Glauber dynamics of a lattice gas on the body-centred cubic lattice

Every site of the body-centred cubic lattice (each site has 8 neighbours) has a particle (●) or none (○). A configuration's weight has a factor 1/2 per bond with both ends occupied and 1/2 per particle. At rate 1 each site is redrawn given the rest. Bound the generator's least nonzero decay rate Δ, for all large periodic systems whose sides are multiples of 6 cells.

All bounds and ranges are rounded outwards (lower limits down, upper ones up). The percentage width comes from the printed bounds.

Dobrushin's bound. A one-site difference between two coupled copies heals at rate 1. It spreads to a neighbour no faster than its influence, the total variation by which it changes that neighbour's law. So Δ ≥ 1 − Σ influence. Throughout, outside neighbours are treated as independent, even if shared or adjacent, which only adds cases. A site's law, as one neighbour (the partner) changes, with one row for each value of its odds:
other neighbours | odds ●:○ without the partner | P(●) if the partner is ●, ○ | influence (decimals rounded up)
●●●●●●● | 1:256 | 1/513, 1/257 | 0.0020
●●●●●●○ | 1:128 | 1/257, 1/129 | 128/33153
●●●●●○○ | 1:64 | 1/129, 1/65 | 64/8385
●●●●○○○ | 1:32 | 1/65, 1/33 | 32/2145
●●●○○○○ | 1:16 | 1/33, 1/17 | 16/561
●●○○○○○ | 1:8 | 1/17, 1/9 | 8/153
●○○○○○○ | 1:4 | 1/9, 1/5 | 4/45
○○○○○○○ | 1:2 | 1/5, 1/3 | 2/15
Here 1 − (8·2/15) is −1/15, so it fails.

Pairs. Minus the generator is a sum H of projectors hₓ = 1 − (conditional average over site x), which commute unless adjacent, so H² ≥ H + Σ{h,h′} over bonds. Also {h,h′} ≥ −c(h + h′), with c the two sites' maximal correlation given the rest. The largest distinct values:
their odds without each other | joint weights | c²
1:2, 1:2 | [[1,4], [4,8]] | 8²/(5·12·5·12) = 4/225
So the largest c equals the largest influence, and this gains nothing on Dobrushin.

The coefficient of h may depend on the other sites, which h leaves alone. An exact check shows {h,h′} + ah + a′h′ ≥ 0 with these a, listed by the site's odds without its partner, for partner ●, ○:
1:256 → −0.102, 3.958; 1:128 → −0.461, 0.166; 1:64 → 0.068, 0.008; 1:32 → 0.144, 0.013; 1:16 → 0.173, 0.024; 1:8 → 0.208, 0.043; 1:4 → 0.245, 0.068; 1:2 → 0.27, 0.093
Over its bonds, a site's a add up, for example, to −8·0.102 = −0.816 amid ●●●●●●●●; 3.958 − 7·0.461 = 0.731 amid ●●●●●●●○; 4·0.013 + 4·0.173 = 0.744 amid ●●●●○○○○; 5·0.024 + 3·0.208 = 0.744 amid ●●●○○○○○; 6·0.043 + 2·0.245 = 0.748 amid ●●○○○○○○; 7·0.068 + 0.27 = 0.746 amid ●○○○○○○○; 8·0.093 = 0.744 amid ○○○○○○○○. The largest possible sum is 0.748, so Δ ≥ 0.252.

Clusters. A semidefinite program shares the products in H² among the bonds and the connected sets of k sites, so that each set's Σb{h,h′} + Σah is ≥ 0 for every boundary. Then Δ ≥ 1 − Σa, summed over the sets that contain a site.
k | shapes | boundary cases | Δ ≥ (each a constant) | Δ ≥ (each a depends on the neighbours) | unknowns in the latter | seconds
2 | 1 | 36 | fails (≈ −0.067) | 0.259 | 16 | 0.04
3 | 1 | 288 | fails (≈ −0.011) | 0.273 | 55 | 0.7
4 | 3 | 2758 | 0.0435 | 0.280 | 129 | 38
Without the positive products of non-neighbours, k = 4 gives 0.269.

Upper bound. Δ ≤ ⟨H²⟩/⟨H⟩ for any test function. Take Σεₓuₓ, with u = 1, 0 on ●, ○ and ε alternating in sign. With dₓ = hₓuₓ, the ratio is 1 + 2Σ_bonds Re(ε*ε′)⟨dd′⟩/Σ_sites |ε|²⟨d²⟩. Each average lies between its extremes over all boundary conditions of a surrounding patch:
patch | ⟨d²⟩ | ⟨dd′⟩ | Δ ≤
16 sites (0.1 s) | 0.089 to 0.214 | 0.0066 to 0.0256 | 0.754
20 sites (1 s) | 0.089 to 0.207 | 0.0067 to 0.0246 | 0.742
Per cell, the last is 1 + (−8·0.0067)/(0.207). So 0.280 ≤ Δ ≤ 0.742, a width of 62% of the upper bound.